Ising model on the stretched triangular lattice, with J₁, J₂, J₃, J₄ and J₅

The infinite stretched triangular lattice consists of the integer points (x, y) with x + y even, with metric R² = x² + 5y². Each site has a spin σ = ±1, and H = Σ J σᵢσⱼ, counting each pair once, with couplings labelled by symmetry class.

class | R² | example | pairs per site
1 | 4 | (0,0) to (2,0) | 1
2 | 6 | (0,0) to (1,1) | 2
3 | 14 | (0,0) to (3,1) | 2
4 | 16 | (0,0) to (4,0) | 1
5 | 20 | (0,0) to (0,2) | 1

Bound the ground-state energy per site, E₀, for (J₁, J₂, J₃, J₄, J₅) = (12, −7, 5, 8, 8), (4, 2, 2, 3, 3), (3, −2, −1, 2, −1), (4, 2, 1, 2, −1) and (3, 2, −1, 1, −1).

With spatial averages C = ⟨σᵢσⱼ⟩, the energy per site is E = J₁C₁ + 2J₂C₂ + 2J₃C₃ + J₄C₄ + J₅C₅. An inequality that holds in every state of a small cluster can be averaged over all the cluster's symmetry images. That makes it a linear constraint on these moments in any configuration, periodic or not. Below, a, b, c, … are the values on a cluster's sites, in order, and brackets give the classes of their pairs. Each step adds a constraint that the last optimum violates, and minimizes E again. The steps were picked from a wider search, with the final certificate known.

For (12, −7, 5, 8, 8), E = 12C₁ − 14C₂ + 10C₃ + 8C₄ + 8C₅. Term by term, E ≥ −52 at the moments (C₁, C₂, C₃, C₄, C₅) = (−1, 1, −1, −1, −1).
On the triangle a (0,0), b (1,1), c (0,2) [ab, bc in class 2; ac in 5], ⟨(a−b+c)²⟩ = 3 − 4C₂ + 2C₅ ≥ 1, as the sum is odd, so L₁ = 1 − 2C₂ + C₅ ≥ 0. It was −2 at the last optimum; now linear programming gives E ≥ −38 at (−1, 0, −1, −1, −1).
On the straight row a (−2,0), b (0,0), c (2,0) [ab, bc in 1; ac in 4], (a+b+c)² ≥ 1 gives L₂ = 1 + 2C₁ + C₄ ≥ 0. It was −2; now E ≥ −26 at (0, 0, −1, −1, −1).
On (0,0), (3,1), (0,2) [ab, bc in 3; ac in 5], (a+b+c)² ≥ 1 gives L₃ = 1 + 2C₃ + C₅ ≥ 0. It was −2; now E ≥ −24 at (0, 1, −1, −1, 1).
On (−2,0), (0,0), (1,1) [ab in 1; bc in 2; ac in 3], (a−b+c)² ≥ 1 gives L₄ = 1 − C₁ − C₂ + C₃ ≥ 0. It was −1; now E ≥ −20 at (−1, 1, −1, 1, 1).
The certificate is E + 20 = 5L₁ + 8L₂ + 3L₃ + 4L₄, in which no term is negative. From above, a search of periodic cells suggests σ = −1 only where x − y ≡ 0, 2 mod 8 (4-site cell). Per cell 2 of 4, 2 of 8, 6 of 8, 4 of 4 and 2 of 4 pairs are antiparallel, and the moments are (0, 1/2, −1/2, −1, 0), so E₀ = −20.
Relative to the ordering energy (a uniformly random configuration’s energy minus this one’s), 20, the gap went 160%, 90%, 30%, 20%, 0, and dropping one constraint reopens it to 50% (L₁), 80% (L₂), 30% (L₃) or 20% (L₄). The simpler choice of σ = −1 only where x − y ≡ 0 mod 4 (2-site cell) has moments (−1, 0, 0, 1, −1), so the certificate's nonzero term is L₄ = 2, and it lies 4·2 = 8 above the lower bound.

For (4, 2, 2, 3, 3), E = 4C₁ + 4C₂ + 4C₃ + 3C₄ + 3C₅. With L₁ to L₄, E ≥ −10 at (0, −1, 0, −1, −1).
On (0,0), (4,0), (1,1) [ac in 2; bc in 3; ab in 4], (a+b+c)² ≥ 1 gives L₅ = 1 + C₂ + C₃ + C₄ ≥ 0. It was −1; now E ≥ −9 at (−1/2, −1, 0, 0, −1).
On the sites of L₁, (a+b+c)² ≥ 1 gives L₆ = 1 + 2C₂ + C₅ ≥ 0. It was −2; now E ≥ −6 at (−1, −1, −1, 1, 1).
The certificate is E + 6 = 2L₂ + (3/2)L₃ + L₅ + (3/2)L₆. Take σ = −1 only where x + 2y ≡ 0, 1, 2, 3 mod 8 (8-site cell). Per cell 4 of 8, 8 of 16, 8 of 16, 8 of 8 and 8 of 8 pairs are antiparallel, and the moments are (0, 0, 0, −1, −1), so E₀ = −6.
Relative to the ordering energy, 6, the gap went 67%, 50%, 0, and dropping one constraint reopens it to 67% (L₂), 50% (L₃), 33% (L₅) or 50% (L₆). The simpler choice of σ = −1 only where x − y ≡ 0 mod 4 (2-site cell) has moments (−1, 0, 0, 1, −1), so the certificate's nonzero term is L₅ = 2, and it lies 2 above the lower bound.

For (3, −2, −1, 2, −1), E = 3C₁ − 4C₂ − 2C₃ + 2C₄ − C₅. With L₁ to L₆, E ≥ −9 at (0, 1, 1, −1, 1).
On the sites of L₅, (a+b−c)² ≥ 1 gives L₇ = 1 − C₂ − C₃ + C₄ ≥ 0. It was −2; now E ≥ −8 at (−1, 1, 1, 1, 1).
On (0,0), (2,0), (1,1) [ab in 1; ac, bc in 2], (a+b−c)² ≥ 1 gives L₈ = 1 + C₁ − 2C₂ ≥ 0. It was −2; now E ≥ −26/5 at (−3/5, 1/5, 1, 1/5, 1).
On the sites of L₄, (a+b−c)² ≥ 1 gives L₉ = 1 + C₁ − C₂ − C₃ ≥ 0. It was −4/5; now E ≥ −14/3 at (−1/3, 1/3, 1/3, −1/3, 1).
On a (−2,0), b (0,0), c (2,0), d (−1,1), e (1,1) [ab, bc, de in 1; ad, bd, be, ce in 2; ae, cd in 3; ac in 4], ⟨(a+b+c−d−e)²⟩ = 5 + 6C₁ − 8C₂ − 4C₃ + 2C₄ ≥ 1, so L₁₀ = 2 + 3C₁ − 4C₂ − 2C₃ + C₄ ≥ 0. It was −4/3; now E ≥ −4 at (0, 1/2, −1/2, −1, 1).
The certificate is E + 4 = L₁₀ + (1 + C₄) + (1 − C₅). Take σ = −1 only where x ≡ 0, 1, 2, 3 mod 8 (8-site cell). Per cell 4 of 8, 4 of 16, 12 of 16, 8 of 8 and 0 of 8 pairs are antiparallel, which matches the optimum, so E₀ = −4.
Relative to the ordering energy, 4, the gap went 125%, 100%, 30%, 17%, 0, and dropping one constraint reopens it to 17% (L₁₀). For general couplings the multipliers are (3J₁ + J₂ + 7J₃)/6 on L₂, (4J₃ − 2J₂)/3 on L₄, (−J₂ − J₃)/3 on L₁₀, (J₂ + 6J₄ − 3J₁ − 5J₃)/6 on (1 + C₄) and −J₅ on (1 − C₅). Varying J₄ alone, the proof holds for J₄ ≥ 1. Below 1 the structure is beaten by σ = +1 everywhere, with moments (1, 1, 1, 1, 1).

For (4, 2, 1, 2, −1), E = 4C₁ + 4C₂ + 2C₃ + 2C₄ − C₅. With L₁ to L₁₀, E ≥ −9 at (−1, −1, −1, 1, 1).
On the sites of L₄, (a+b+c)² ≥ 1 gives L₁₁ = 1 + C₁ + C₂ + C₃ ≥ 0. It was −2; now E ≥ −19/3 at (−1/3, −1, 1/3, −1/3, 1).
On the sites of L₈, (a+b+c)² ≥ 1 gives L₁₂ = 1 + C₁ + 2C₂ ≥ 0. It was −4/3; now E ≥ −5 at (−1/3, −1/3, −1/3, −1/3, 1).
On the sites of L₁₀, ⟨(a+b+c+d+e)²⟩ = 5 + 6C₁ + 8C₂ + 4C₃ + 2C₄ ≥ 1, so L₁₃ = 2 + 3C₁ + 4C₂ + 2C₃ + C₄ ≥ 0. It was −4/3; now E ≥ −4 at (0, −1/2, 1/2, −1, 1).
The certificate is E + 4 = (1/2)L₂ + L₁₃ + (1/2)(1 + C₄) + (1 − C₅). Take σ = −1 only where x ≡ 0, 1, 3, 6 mod 8 (8-site cell). Per cell 4 of 8, 12 of 16, 4 of 16, 8 of 8 and 0 of 8 pairs are antiparallel, which matches the optimum, so E₀ = −4.
Relative to the ordering energy, 4, the gap went 125%, 58%, 25%, 0, and dropping one constraint reopens it to 8.3% (L₂) or 25% (L₁₃). For general couplings the multipliers are (J₁ − J₂ − J₃)/2 on L₂, J₂ − 2J₃ on L₁₂, J₃ on L₁₃, (J₂ + 2J₄ − J₁ − J₃)/2 on (1 + C₄) and −J₅ on (1 − C₅). Varying J₃ alone, the proof holds for 0 ≤ J₃ ≤ 1.

For (3, 2, −1, 1, −1), E = 3C₁ + 4C₂ − 2C₃ + C₄ − C₅. With L₁ to L₁₃, E ≥ −17/3 at (−1/3, −1/3, 1, −1/3, 1).
The certificate is E + 17/3 = (1/3)L₂ + (2/3)L₇ + (7/3)L₁₂ + (4/3)(1 − C₃) + (1 − C₅). Take σ = −1 only where x ≡ 0 mod 3 (3-site cell). Per cell 2 of 3, 4 of 6, 0 of 6, 2 of 3 and 0 of 3 pairs are antiparallel, which matches the optimum, so E₀ = −17/3.
Relative to the ordering energy, 17/3, dropping one constraint reopens the gap to 5.9% (L₇) or 24% (L₁₂). Dropping just L₂ costs nothing. As C₁ = −1/3 + (2/3)L₂ − (2/3)L₇ − (1/3)L₁₂ + (2/3)(1 − C₃), any configuration within ε of E₀ has −1/3 − ε ≤ C₁ ≤ −1/3 + 2ε.

The searches whose results were kept took 0.3 s.